A lower bound worked in full for triplet H₂AlSiH, (4e, 4o)

The model geometry, chosen for the triplet, is planar Cs, with these bond lengths in Å: Al–Si 2.39; Al–H1 1.59; Al–H2 1.59; Si–H3 1.50. Angles: H1–Al–Si 120°, H2–Al–Si 117°, H3–Si–Al 126°. Dihedral: H1–Al–Si–H3 0°. H is the Coulomb Hamiltonian of 4 electrons in the 4 natural orbitals of a ³A″ CASSCF/cc-pVDZ solution, with 13 inner orbitals (11 a′, 2 a″) kept full.

Orbitals (Cs labels; main atomic weights):
1 (a′): σ(Si–H3); H3 1s 51%, Si 3p 36%
2 (a′): on Si; Si 3p 76%, Si 3s 16%
3 (a″): π(Al–Si); Si 3p 87%, Al 3p 12%
4 (a′): σ*(Si–H3); H3 1s 43%, Si 3p 38%

With E_pq = Σ_σ a†_pσ a_qσ, and leaving out the constant energy of the nuclei and inner orbitals, H = Σ h_pq E_pq + ½ Σ (pq|rs)(E_pq E_rs − δ_qr E_ps). The integrals below, rounded to whole millihartrees (mEh), define this finite model, whose lower bounds say nothing about the continuum. Those not related to them by permutation symmetry are zero.
h₁₁ = −1639, h₂₂ = −1211, h₃₃ = −1143, h₄₄ = −996, h₁₂ = 9, h₁₄ = 41, h₂₄ = −53
(11|11) = 546, (22|22) = 385, (33|33) = 328, (44|44) = 535, (11|22) = 299, (11|33) = 287, (11|44) = 518, (22|33) = 305, (22|44) = 306, (33|44) = 295
(12|12) = 21, (13|13) = 14, (14|14) = 128, (23|23) = 24, (24|24) = 22, (34|34) = 16
(11|12) = −34, (11|14) = −98, (11|24) = 45, (12|14) = 30, (12|22) = 19, (12|24) = 2, (12|33) = 7, (12|44) = −37, (13|23) = 6, (13|34) = 13, (14|22) = 30, (14|24) = −29, (14|33) = 33, (14|44) = −112, (22|24) = −3, (23|34) = 4, (24|33) = −3, (24|44) = 40

Enclose its lowest triplet energy E by a trial state and a certificate short enough to check.

Energy bounds are rounded outwards (lower ones down, upper ones up), and floors on eigenvalues and the certificate's constant are rounded down. Gaps come from the printed energies.

The determinant Φ with occupations |2110⟩ and parallel open spins has E₀ = 2h₁₁ + h₂₂ + h₃₃ + (11|11) + 2(11|22) + 2(11|33) + (22|33) − (12|12) − (13|13) − (23|23) = −3668. These orthogonal functions have its spin:
E₄₁²Φ/2, with coupling to Φ (14|14) = 128, lies −2h₁₁ + 2h₄₄ − (11|11) + (44|44) − 2(11|22) − 2(11|33) + 2(22|44) + 2(33|44) + (12|12) + (13|13) − (24|24) − (34|34) = 1302 above it
E₂₁E₄₁Φ, with coupling to Φ (12|14) = 30, lies −2h₁₁ + h₂₂ + h₄₄ − (11|11) + (22|22) − 2(11|22) − 2(11|33) + (22|33) + 2(22|44) + (33|44) + (12|12) + (13|13) − (24|24) − (34|34) = 947 above it
E₄₁E₄₂Φ, with coupling to Φ (14|24) = −29
E₄₃E₃₁Φ, with squared norm 2 and coupling to Φ h₁₄ + (11|14) + (13|34) + (14|22) + (14|33) = 19
On Φ and these, H − E₀ has the lower triangle [0; 128, 1302; 30, −19, 947; −29, 35, −2, 1184; 19, −36, −35, −9, 1180]. The coefficients 1, −0.1, −0.03, 0.03, −0.02 give E ≤ −3668 − 14.9857/1.0126 ≤ −3682.79. Full CI, which is numerically exact, gives E ≤ −3683.079, so the correlation energy E₀ − E is 15.079 mEh.

On 4 electrons, H is a sum over pairs of K = (h + h′)/3 + v, where h and h′ act on the pair's two electrons and v is their repulsion. A triplet has on average 2 singlet and 4 triplet pairs. Each costs at least K's lowest eigenvalue for its spin (the D condition). The normalized pair 11 has 2×(−1639)/3 + 546 = −546.7, and 12 has (−1639 − 1211)/3 + 299 ± 21. Here are K's blocks, as rounded lower triangles, each with a floor on its eigenvalues that was proved by exact elimination.
Singlet 11, 12, 14, 22, 24, 33, 44: [−546.7; −43.8, −630.0; −119.3, 57.3, −232.3; 21.0, 31.1, 2.8, −422.3; 42.4, 45.7, −63.0, −29.2, −407.7; 14.0, 8.5, 18.4, 24.0, 5.7, −434.0; 128.0, −41.0, −139.1, 22.0, 31.6, 16.0, −129.0] ≥ −671.0
Singlet 13, 23, 34: [−626.3; 16.0, −455.7; 59.7, −16.7, −402.0] ≥ −643.3
Triplet 12, 14, 24: [−672.0; −2.7, −488.3; −41.7, −5.0, −451.7] ≥ −679.7
Triplet 13, 23, 34: [−654.3; 4.0, −503.7; −33.7, 24.7, −434.0] ≥ −659.8
So E ≥ −2×671.0 − 4×679.7 = −4060.8, a gap of 2505% of the correlation energy.

Holes give the Q condition. The full shell has the Fock elements F₁₁ = −1639 + 546 + 2×299 − 21 + 2×287 − 14 + 2×518 − 128 = 952, F₂₂ = −1211 + 385 + 2×299 − 21 + 2×305 − 24 + 2×306 − 22 = 927, F₃₃ = −1143 + 328 + 2×287 − 14 + 2×305 − 24 + 2×295 − 16 = 905, F₄₄ = −996 + 535 + 2×518 − 128 + 2×306 − 22 + 2×295 − 16 = 1611, F₁₂ = −43, F₁₄ = −58 and F₂₄ = 34, and the energy tr(h + F) = −594. Its 4 holes have −F for h and the same repulsion, and form 2 singlet and 4 triplet pairs.
Singlet 11, 12, 14, 22, 24, 33, 44: [−88.7; −27.8, −306.3; −111.3, 63.7, −208.3; 21.0, 47.1, 2.8, −233.0; 42.4, 51.3, −51.7, −20.3, −518.0; 14.0, 8.5, 18.4, 24.0, 5.7, −275.3; 128.0, −41.0, −131.1, 22.0, 40.5, 16.0, −539.0] ≥ −610.4
Singlet 13, 23, 34: [−318.0; 27.3, −281.7; 65.3, −10.3, −527.7] ≥ −547.6
Triplet 12, 14, 24: [−348.3; 3.7, −464.3; −47.3, 6.3, −562.0] ≥ −572.5
Triplet 13, 23, 34: [−346.0; 15.3, −329.7; −39.3, 18.3, −559.7] ≥ −568.5
So E ≥ −594 − 2×610.4 − 4×572.5 = −4104.8, a gap of 2797%.

Subtracting squares first does better. Let γ_pq = ⟨E_pq⟩ and Γ_pq,rs = Σ_στ ⟨a†_pσ a†_qτ a_sτ a_rσ⟩ = Γ_qp,sr = Γ_rs,pq in a real state, so that ⟨H⟩ = Σ h_pq γ_pq + ½ Σ (pr|qs) Γ_pq,rs. ‖B‖² is ⟨B†B⟩ summed over any spin components, P†_pq = a†_p↑a†_q↓ + a†_q↑a†_p↓ (one term if p = q), and σ_pq = a†_p σ a_q with Pauli's matrices.
s₁ = ‖P†₁₁ + 0.11P†₄₄ + 0.04P†₂₄‖² = 1.0153 − γ₁₁ − 0.0016γ₂₂ − 0.0137γ₄₄ − 0.0088γ₂₄ + 0.5Γ₁₁,₁₁ + 0.0016Γ₂₄,₂₄ + 0.0016Γ₂₄,₄₂ + 0.00605Γ₄₄,₄₄ + 0.08Γ₁₁,₂₄ + 0.11Γ₁₁,₄₄ + 0.0088Γ₂₄,₄₄
s₂ = ‖P†₁₁ − 0.89P†₁₂ − 0.63P†₁₄ + 0.17P†₄₄‖² = 3.4069 − 2.189γ₁₁ − 0.7921γ₂₂ − 0.4258γ₄₄ + 1.78γ₁₂ + 1.4742γ₁₄ − 1.1214γ₂₄ + 0.5Γ₁₁,₁₁ + 0.7921Γ₁₂,₁₂ + 0.7921Γ₁₂,₂₁ + 0.3969Γ₁₄,₁₄ + 0.3969Γ₁₄,₄₁ + 0.01445Γ₄₄,₄₄ − 1.78Γ₁₁,₁₂ − 1.26Γ₁₁,₁₄ + 0.17Γ₁₁,₄₄ + 1.1214Γ₁₂,₁₄ + 1.1214Γ₁₂,₄₁ − 0.3026Γ₁₂,₄₄ − 0.2142Γ₁₄,₄₄
s₃ = ‖σ₁₁ + 0.49σ₁₄ − 0.05σ₄₁ − 0.03σ₂₁‖² = 3.0102γ₁₁ + 0.7203γ₄₄ + 2.94γ₁₄ − 3Γ₁₁,₁₁ − 0.0018Γ₁₂,₁₂ − 0.0009Γ₁₂,₂₁ − 0.4852Γ₁₄,₁₄ − 0.2426Γ₁₄,₄₁ + 0.18Γ₁₁,₁₂ − 2.64Γ₁₁,₁₄ + 0.0882Γ₁₁,₂₄ + 0.147Γ₁₁,₄₄ − 0.006Γ₁₂,₁₄ − 0.003Γ₁₂,₄₁
s₄ = ‖E₁₃ + 0.21E₂₃ + 0.21E₃₂ + 0.14E₄₃‖² = 0.0441γ₂₂ + 1.0637γ₃₃ + Γ₁₃,₃₁ + 0.0882Γ₂₃,₃₂ + 0.0196Γ₃₄,₄₃ + 0.42Γ₁₂,₃₃ + 0.42Γ₁₃,₃₂ + 0.28Γ₁₃,₃₄ + 0.0882Γ₂₂,₃₃ + 0.0588Γ₂₃,₃₄ + 0.0588Γ₂₄,₃₃
s₅ = ‖P†₂₂ + 0.19P†₁₁‖² = 1.0361 − 0.0361γ₁₁ − γ₂₂ + 0.01805Γ₁₁,₁₁ + 0.5Γ₂₂,₂₂ + 0.19Γ₁₁,₂₂
s₆ = ‖E₃₄ + 0.96E₃₂ + 0.14E₃₁‖² = 0.0196γ₁₁ + 0.9216γ₂₂ + γ₄₄ + 0.2688γ₁₂ + 0.28γ₁₄ + 1.92γ₂₄ + 0.0196Γ₁₃,₃₁ + 0.9216Γ₂₃,₃₂ + Γ₃₄,₄₃ + 0.2688Γ₁₃,₃₂ + 0.28Γ₁₃,₃₄ + 1.92Γ₂₃,₃₄
s₇ = ‖P†₂₂ + 0.3P†₁₂‖² = 1.18 − 0.09γ₁₁ − 1.09γ₂₂ − 0.6γ₁₂ + 0.09Γ₁₂,₁₂ + 0.09Γ₁₂,₂₁ + 0.5Γ₂₂,₂₂ + 0.6Γ₁₂,₂₂
s₈ = ‖P†₃₃ + 0.49P†₁₁‖² = 1.2401 − 0.2401γ₁₁ − γ₃₃ + 0.12005Γ₁₁,₁₁ + 0.5Γ₃₃,₃₃ + 0.49Γ₁₁,₃₃
s₉ = ‖E₂₃ + 0.9E₃₂ − 0.4E₁₃ − 0.04E₄₃‖² = 0.81γ₂₂ + 1.1616γ₃₃ + 0.16Γ₁₃,₃₁ + 1.81Γ₂₃,₃₂ + 0.0016Γ₃₄,₄₃ − 0.72Γ₁₂,₃₃ − 0.8Γ₁₃,₃₂ + 0.032Γ₁₃,₃₄ + 1.8Γ₂₂,₃₃ − 0.08Γ₂₃,₃₄ − 0.072Γ₂₄,₃₃
s₁₀ = ‖P†₁₄ − 0.52P†₁₂ + 0.15P†₁₁ + 0.06P†₄₄‖² = 2.5669 − 1.2929γ₁₁ − 0.2704γ₂₂ − 1.0036γ₄₄ + 0.156γ₁₂ − 0.42γ₁₄ + 1.04γ₂₄ + 0.01125Γ₁₁,₁₁ + 0.2704Γ₁₂,₁₂ + 0.2704Γ₁₂,₂₁ + Γ₁₄,₁₄ + Γ₁₄,₄₁ + 0.0018Γ₄₄,₄₄ − 0.156Γ₁₁,₁₂ + 0.3Γ₁₁,₁₄ + 0.009Γ₁₁,₄₄ − 1.04Γ₁₂,₁₄ − 1.04Γ₁₂,₄₁ − 0.0624Γ₁₂,₄₄ + 0.12Γ₁₄,₄₄

In ⟨H⟩ − 623.8s₁ − 52s₂ − 61s₃ − 40s₄ − 95.7s₅ − 23s₆ − 34.6s₇ − 23.9s₈ − 5s₉ − 12s₁₀, these coefficients change:
constant: −1.0153×623.8 − 3.4069×52 − 1.0361×95.7 − 1.18×34.6 − 1.2401×23.9 − 2.5669×12 ≥ −1010.93
γ₁₁: −1639 + 623.8 + 2.189×52 − 3.0102×61 + 0.0361×95.7 − 0.0196×23 + 0.09×34.6 + 0.2401×23.9 + 1.2929×12 ≈ −1057.62
γ₂₂: −1211 + 0.0016×623.8 + 0.7921×52 − 0.0441×40 + 95.7 − 0.9216×23 + 1.09×34.6 − 0.81×5 + 0.2704×12 ≈ −1059.16
γ₃₃: −1143 − 1.0637×40 + 23.9 − 1.1616×5 ≈ −1167.46
γ₄₄: −996 + 0.0137×623.8 + 0.4258×52 − 0.7203×61 − 23 + 1.0036×12 ≈ −1020.21
γ₁₂: 18 − 1.78×52 − 0.2688×23 + 0.6×34.6 − 0.156×12 ≈ −61.85
γ₁₄: 82 − 1.4742×52 − 2.94×61 − 0.28×23 + 0.42×12 ≈ −175.4
γ₂₄: −106 + 0.0088×623.8 + 1.1214×52 − 1.92×23 − 1.04×12 ≈ −98.84
Γ₁₁,₁₁: 273 − 0.5×623.8 − 0.5×52 + 3×61 − 0.01805×95.7 − 0.12005×23.9 − 0.01125×12 ≈ 113.37
Γ₁₂,₁₂: 299 − 0.7921×52 + 0.0018×61 − 0.09×34.6 − 0.2704×12 ≈ 251.56
Γ₁₂,₂₁: 21 − 0.7921×52 + 0.0009×61 − 0.09×34.6 − 0.2704×12 ≈ −26.49
Γ₁₃,₃₁: 14 − 40 − 0.0196×23 − 0.16×5 ≈ −27.25
Γ₁₄,₁₄: 518 − 0.3969×52 + 0.4852×61 − 12 ≈ 514.96
Γ₁₄,₄₁: 128 − 0.3969×52 + 0.2426×61 − 12 ≈ 110.16
Γ₂₂,₂₂: 192.5 − 0.5×95.7 − 0.5×34.6 = 127.35
Γ₂₃,₃₂: 24 − 0.0882×40 − 0.9216×23 − 1.81×5 ≈ −9.77
Γ₂₄,₂₄: 306 − 0.0016×623.8 ≈ 305
Γ₂₄,₄₂: 22 − 0.0016×623.8 ≈ 21
Γ₃₃,₃₃: 164 − 0.5×23.9 = 152.05
Γ₃₄,₄₃: 16 − 0.0196×40 − 23 − 0.0016×5 ≈ −7.79
Γ₄₄,₄₄: 267.5 − 0.00605×623.8 − 0.01445×52 − 0.0018×12 ≈ 262.95
Γ₁₁,₁₂: −68 + 1.78×52 − 0.18×61 + 0.156×12 ≈ 15.45
Γ₁₁,₁₄: −196 + 1.26×52 + 2.64×61 − 0.3×12 = 26.96
Γ₁₁,₂₂: 21 − 0.19×95.7 ≈ 2.82
Γ₁₁,₂₄: 60 − 0.08×623.8 − 0.0882×61 ≈ 4.72
Γ₁₁,₃₃: 14 − 0.49×23.9 ≈ 2.29
Γ₁₁,₄₄: 128 − 0.11×623.8 − 0.17×52 − 0.147×61 − 0.009×12 ≈ 41.47
Γ₁₂,₁₄: 90 − 1.1214×52 + 0.006×61 + 1.04×12 ≈ 44.53
Γ₁₂,₂₂: 38 − 0.6×34.6 = 17.24
Γ₁₂,₃₃: 12 − 0.42×40 + 0.72×5 = −1.2
Γ₁₂,₄₁: 60 − 1.1214×52 + 0.003×61 + 1.04×12 ≈ 14.35
Γ₁₂,₄₄: −58 + 0.3026×52 + 0.0624×12 ≈ −41.52
Γ₁₃,₃₂: 12 − 0.42×40 − 0.2688×23 + 0.8×5 ≈ −6.98
Γ₁₃,₃₄: 26 − 0.28×40 − 0.28×23 − 0.032×5 = 8.2
Γ₁₄,₄₄: −224 + 0.2142×52 − 0.12×12 ≈ −214.3
Γ₂₂,₃₃: 24 − 0.0882×40 − 1.8×5 ≈ 11.47
Γ₂₃,₃₄: 8 − 0.0588×40 − 1.92×23 + 0.08×5 ≈ −38.11
Γ₂₄,₃₃: 8 − 0.0588×40 + 0.072×5 ≈ 6.01
Γ₂₄,₄₄: 80 − 0.0088×623.8 ≈ 74.51
Sharing each, unrounded, among its equal moments gives new integrals, and a new K.
Singlet 11, 12, 14, 22, 24, 33, 44: [−478.35; −3.65, −480.53; −22.28, 12.97, −67.49; 2.82, −2.39, 2.83, −451.41; 3.33, 2.77, −76.31, −27.54, −367.12; 2.29, −0.85, 18.38, 11.47, 4.25, −474.20; 41.47, −29.36, −192.88, 22.00, 29.39, 16.00, −154.23] ≥ −483.67
Singlet 13, 23, 34: [−481.94; −6.80, −446.98; 7.87, −38.53, −442.01] ≥ −483.66
Triplet 12, 14, 24: [−427.54; −1.38, −287.81; 1.23, −18.31, −409.12] ≥ −427.63
Triplet 13, 23, 34: [−427.44; 0.18, −427.43; 0.33, 0.42, −426.43] ≥ −427.63
So E ≥ −1010.93 − 2×483.67 − 4×427.63 = −3688.79, a gap of 38%, and with the short trial state −3688.79 ≤ E ≤ −3682.79.

What each square buys, with the weights optimized afresh each time:
square | E ≥ with those up to it | E ≥ with all but it
s₁ | −4002 | −3906
s₂ | −3850.5 | −3807.9
s₃ | −3773.1 | −3797.2
s₄ | −3756.3 | −3739.0
s₅ | −3708.5 | −3709.7
s₆ | −3700.9 | −3700.2
s₇ | −3693.0 | −3697.8
s₈ | −3689.9 | −3692.5
s₉ | −3689.7 | −3689.9
s₁₀ | −3688.5 | −3689.7

A semidefinite program over all squares of aa, a†a† and a†a (DQG) certifies −3683.732 (a gap of 4.3%, in 0.03 s). Adding T1 and T2′, the sums of two squares of cubic operators whose three-electron terms cancel, gives −3683.080 (exact but for rounding).